The Hartree–Fock weight in HSGa, from energy moments

HSGa lies in the yz plane, with z pointing from S to Ga and H on the +y side. It has S–H = 1.36 Å, S–Ga = 2.33 Å and ∠HSGa = 90°. Ĥ is the Coulomb Hamiltonian of 8 electrons (40 more are frozen) in 8 orbitals: 16a′² 17a′² 6a″² 18a′² of Hartree–Fock (RHF) in cc-pVDZ, and the span of their 4 most occupied MP2 natural virtuals. Its rounded integrals define a finite-basis problem, not the continuum one. Energies are in mEh, with totals counted from E(RHF) = −2321.369 Eh. The Fock levels are 16a′ −528 (48% on S), 17a′ −477 (55% on S), 6a″ −360 (93% on S), 18a′ −316 (63% on Ga), 19a′ 163 (98% on Ga), 7a″ 205 (88% on Ga), 20a′ 320 and 21a′ 460. Percentages are uncertified weights of orbitals on atoms and, below, of vectors in excitations i → a of the RHF determinant (only the largest are listed).

ψ is the lowest of 924 ¹A′ states (in Cs), with energy E₀. Bound w = |⟨Φ|ψ⟩|², for the RHF determinant Φ, from its Lanczos coefficients a_k (diagonal) and b_k, which encode its energy moments, and a sharp floor under the second level. Bounds are rounded outwards. Widths are taken from the printed bounds; other table entries, intermediate steps and diagnostics use unrounded values.

As exceptions, (V/D)², the share of the variance and the share of the slack come from the printed numbers.

The second ¹A′ level (91% 18a′ → 19a′), rounded down, is β = 201. A verified Cholesky factorization of Ĥ − β plus a rank-one term proves that only ψ lies below it (this step needs the whole matrix, and is not timed below). So w is Φ's whole weight below 201. These are the heaviest excitations in ψ, each with the norm V and mean energy D of its part of ĤΦ, and the first-order weight (V/D)² (all uncertified):
excitation | coupling V | energy D | (V/D)² | weight in ψ
6a″ 18a′ → 7a″ 20a′ | 59 | 733 | 0.0065 | 0.0037
18a′² → 19a′² | 35 | 508 | 0.0047 | 0.0034
16a′ 17a′ → 20a′ 21a′ | 68 | 1240 | 0.0030 | 0.0028
6a″² → 7a″² | 48 | 816 | 0.0035 | 0.0025
16a′² → 20a′² | 62 | 1145 | 0.0029 | 0.0024

Their V² make up 27% of the variance, b₁² = 241.47². With a₁ = 0, Cantelli's inequality gives w ≥ 201²/(201² + 241.47²) ≈ 0.409. Next, a₂ = 1161.34, so the Ritz values are 580.67 ∓ √(580.67² + 241.47²) = −48.21 and 1209.55. As E₀ is below the first, averaging (Ĥ − 1209.55)² in Φ gives w ≤ (241.47² + 1209.55²)/1257.76² ≈ 0.962 (Gauss). For the other side, the pivots of the Lanczos matrix minus β start from d₁ = −201, with d₂ = 1161.34 − 201 + 241.47²/201 = 1250.4. Closing the chain with a* = β + b₂²/d₂ = 201 + 401.81²/1250.4 = 330.1 makes β an eigenvalue, with the levels −70.4, 201 and 1360.8 (Gauss–Radau) and the lowest eigenvector (1, −0.2914, 0.2924). No spectrum with these moments has less weight below β (Chebyshev–Markov–Stieltjes), so w ≥ 1/(1 + 0.2914² + 0.2924²) ≈ 0.854.

Repeating this for 9 steps (10 ms to find a_k and b_k), the lowest levels also enclose E₀ (Lehmann, Ritz). The last column uses the uncertified w = 0.94931:
k | a_k | b_k | d_k | a* | E₀ ≥ | E₀ ≤ | w ≥ | w ≤ | width/(1 − w)
1 | 0 | 241 | −201 | −89 | −290.1 | 0 | 0.409 | 1 | 12
2 | 1161 | 402 | 1250 | 330 | −70.4 | −48.2 | 0.854 | 0.962 | 2.1
3 | 1866 | 835 | 1535 | 655 | −55.8 | −51.6 | 0.928 | 0.955 | 0.53
4 | 1987 | 1072 | 1331 | 1064 | −53.8 | −52.4 | 0.9417 | 0.9517 | 0.20
5 | 2760 | 1181 | 1696 | 1023 | −53.15 | −52.73 | 0.9467 | 0.9504 | 0.073
6 | 2708 | 1294 | 1685 | 1195 | −52.97 | −52.81 | 0.9484 | 0.9499 | 0.030
7 | 2333 | 929 | 1138 | 960 | −52.906 | −52.856 | 0.94900 | 0.94957 | 0.011
8 | 2038 | 1018 | 1078 | 1162 | −52.890 | −52.871 | 0.94918 | 0.94943 | 0.0049
9 | 2299 | 1009 | 1136 | 1096 | −52.8838 | −52.8772 | 0.949260 | 0.949360 | 0.0020

At k = 3, 79% of the slack is in the lower bound, whose spectrum puts 0.032 at 201. The true second level has 0.00017, and the heaviest excited levels have 0.0019 at 611 (22% 17a′ → 21a′), 0.0025 at 1021 (24% 6a″² → 21a′²) and 0.0025 at 1135 (6.7% 16a′ 17a′ → 20a′ 21a′), uncertified. Lowering β to 74 or −2 would leave w ≥ 0.874 or 0.626. Knowing E₀ = −52.88 would give Eckart's w ≥ 201/253.88 ≈ 0.791, and Gordon's w ≤ 1/(1 + (52.88/241.47)²) ≈ 0.955, and then [0.937, 0.951] at k = 2, [0.9465, 0.9499] at k = 3 and [0.9484, 0.9496] at k = 4.

Varying ∠HSGa, with new orbitals each time:
∠HSGa | b₁ | a₂ | b₂ | β | w ≥ (Cantelli) | w at k = 2 | w later | heaviest excitation
90° | 241 | 1161 | 402 | 201 | 0.409 | [0.854, 0.962] | [0.9467, 0.9504] at k = 5 | 0.37% 6a″ 18a′ → 7a″ 20a′
120° | 230 | 1114 | 392 | 205 | 0.442 | [0.861, 0.963] | [0.9464, 0.9506] at k = 5 | 0.44% 6a″ 18a′ → 7a″ 20a′
140° | 229 | 1115 | 416 | 201 | 0.434 | [0.849, 0.963] | [0.9441, 0.9492] at k = 5 | 0.37% 17a′² → 19a′²
160° | 229 | 1123 | 446 | 195 | 0.420 | [0.833, 0.964] | [0.9440, 0.9468] at k = 6 | 0.50% 17a′² → 19a′²